Bounds on Be₂H⁷⁺ (line with spacings R and 2R, R = 0.8 bohr) carried over from other molecules

Two electrons move in the continuum around fixed nuclei: H, Be(1) and Be(2) lie on a line in that order, with spacings R and 2R, where R = 0.8. In atomic units Ĥ = h₁ + h₂ + 1/r₁₂, with h = −∇²/2 − 1/r_H − 4/r_Be(1) − 4/r_Be(2). Energies omit the nuclear repulsion, 4/0.8 + 16/1.6 + 4/2.4 ≈ 16.667. The point group is C∞v, of whose rotations about the z axis only multiples of 45° are used to sort the states. How well do certified results for other charges and sizes bound the energy E of its lowest singlet and triplet, with no new integral?

Bounds are rounded outwards (lower ones down, upper ones up), with L/κ and its weighted sum rounded down and the cost of missing charge up. Percentages come from the printed numbers.

Let another molecule have the certified lower bound L, and fit on some of these centres when enlarged κ times. Scaling gives κT − ΣZ/r + 1/r₁₂ ≥ L/κ with its charges Z, where T is the kinetic energy. From a library of solved molecules of comparable charge and size, a linear program picks some, with weights w that use no more repulsion than Ĥ has (Σw ≤ 1), and leave a share t = 1 − Σwκ ≥ 0 of T. If charges totalling z are missing once w is rounded down, they and tT are bounded like a hydrogenic atom, which costs z²/t for singlets and 5z²/(8t) for triplets. Then E is at least Σ wL/κ less that cost. Each row names a molecule, its charges and the centres that it is put on, and κ is the first two centres' distance here over that in the molecule (rounded up if irrational).

singlets of diatomics | L | κ | Z at H | Z at Be(1) | Z at Be(2) | L/κ | w
Li₂⁴⁺ (3, 3) on H, Be(1) | −13.512 | 0.8/1.25 = 0.64 | 3 | 3 | 0 | −21.113 | 1/6
Li₂⁴⁺ (3, 3) on Be(1), Be(2) | −11.539 | 1.6/2 = 0.8 | 0 | 3 | 3 | −14.424 | 1/6
Be₂⁶⁺ (4, 4) on H, Be(2) | −18.805 | 2.4/2.5 = 0.96 | 4 | 0 | 4 | −19.589 | 0.125
C₂¹⁰⁺ (6, 6) on Be(1), Be(2) | −44.857 | 1.6/1.25 = 1.28 | 0 | 6 | 6 | −35.045 | 0.5
weighted sum |  | 1 | 1 | 4 | 4 | −25.8940 | 23/24

No charge is missing, so E ≥ −25.8940.

singlets of up to three centres | L | κ | Z at H | Z at Be(1) | Z at Be(2) | L/κ | w
Li₂H⁵⁺ (1, 3, 3) on H, Be(1), Be(2) | −12.878 | 0.8/1 = 0.8 | 1 | 3 | 3 | −16.098 | 0.5
Li₂He⁶⁺ (2, 3, 3) on H, Be(1), Be(2) | −14.513 | 0.8/1 = 0.8 | 2 | 3 | 3 | −18.142 | 0.25
N₂¹²⁺ (7, 7) on Be(1), Be(2) | −62.137 | 1.6/1 = 1.6 | 0 | 7 | 7 | −38.836 | 0.25
weighted sum |  | 1 | 1 | 4 | 4 | −22.2935 | 1

No charge is missing, so E ≥ −22.2935. From above, the library's best singlet trial function for this shape, that of Li₂H⁵⁺ (1, 3, 3) on H, Be(1), Be(2), with κ = 0.8, has T ≤ 8.741, 1/r₁₂ ≤ 0.553 and Σ1/r ≥ 1.387 at H, 3.566 at Be(1) and 3.360 at Be(2), so E ≤ 8.741/0.8² + (0.553 − 1.387 − 4·3.566 − 4·3.360)/0.8 ≤ −22.014.

triplets of diatomics | L | κ | Z at H | Z at Be(1) | Z at Be(2) | L/κ | w
LiHe³⁺ (3, 2) on Be(1), Be(2) | −7.841 | 1.6/3 = 8/15 | 0 | 3 | 2 | −14.702 | 0.171
BeLi⁵⁺ (4, 3) on Be(1), Be(2) | −15.518 | 1.6/2 = 0.8 | 0 | 4 | 3 | −19.398 | 0.464
NB¹⁰⁺ (7, 5) on Be(1), Be(2) | −45.865 | 1.6/1.25 = 1.28 | 0 | 7 | 5 | −35.833 | 0.142
N₂¹²⁺ (7, 7) on H, Be(2) | −57.681 | 2.4/1.5 = 1.6 | 7 | 0 | 7 | −36.051 | 0.142
ON¹³⁺ (8, 7) on Be(1), Be(2) | −70.569 | 1.6/1 = 1.6 | 0 | 8 | 7 | −44.106 | 0.078
weighted sum |  | 0.99616 | 0.994 | 3.987 | 3.984 | −25.1626 | 0.997

With z = 0.006 + 0.013 + 0.016 and t = 0.00384, E ≥ −25.1626 − 0.1994 = −25.3620.

triplets of up to three centres | L | κ | Z at H | Z at Be(1) | Z at Be(2) | L/κ | w
Li₂H⁵⁺ (1, 3, 3) on H, Be(1), Be(2) | −12.845 | 0.8/1 = 0.8 | 1 | 3 | 3 | −16.057 | 0.5
Li₂He⁶⁺ (2, 3, 3) on H, Be(1), Be(2) | −14.277 | 0.8/1 = 0.8 | 2 | 3 | 3 | −17.847 | 0.25
N₂¹²⁺ (7, 7) on Be(1), Be(2) | −62.065 | 1.6/1 = 1.6 | 0 | 7 | 7 | −38.791 | 0.25
weighted sum |  | 1 | 1 | 4 | 4 | −22.1880 | 1

No charge is missing, so E ≥ −22.1880. From above, the library's best triplet trial function for this shape, that of Li₂H⁵⁺ (1, 3, 3) on H, Be(1), Be(2), with κ = 0.8, has T ≤ 9.038, 1/r₁₂ ≤ 0.503 and Σ1/r ≥ 1.371 at H, 3.516 at Be(1) and 3.487 at Be(2), so E ≤ 9.038/0.8² + (0.503 − 1.371 − 4·3.516 − 4·3.487)/0.8 ≤ −21.978.

Solving this system directly shows the losses. In brackets is each bound's distance from the direct upper bound, relative to the ionization energy (the ion's ground energy, from a separate trial function, less this level's upper bound: −11.763 + 22.093 = 10.330 for ¹Σ⁺, −11.763 + 22.053 = 10.290 for ³Σ⁺):

spin | direct enclosure | direct, without electron repulsion | carried lower bounds | carried upper bound
singlet | [−22.094041, −22.093771] | −23.534 (14%) | −25.8940 (37%), −22.2935 (1.9%) | −22.014 (0.77%)
triplet | [−22.0537058, −22.0536887] | −22.699 (6.3%) | −25.3620 (32%), −22.1880 (1.3%) | −21.978 (0.74%)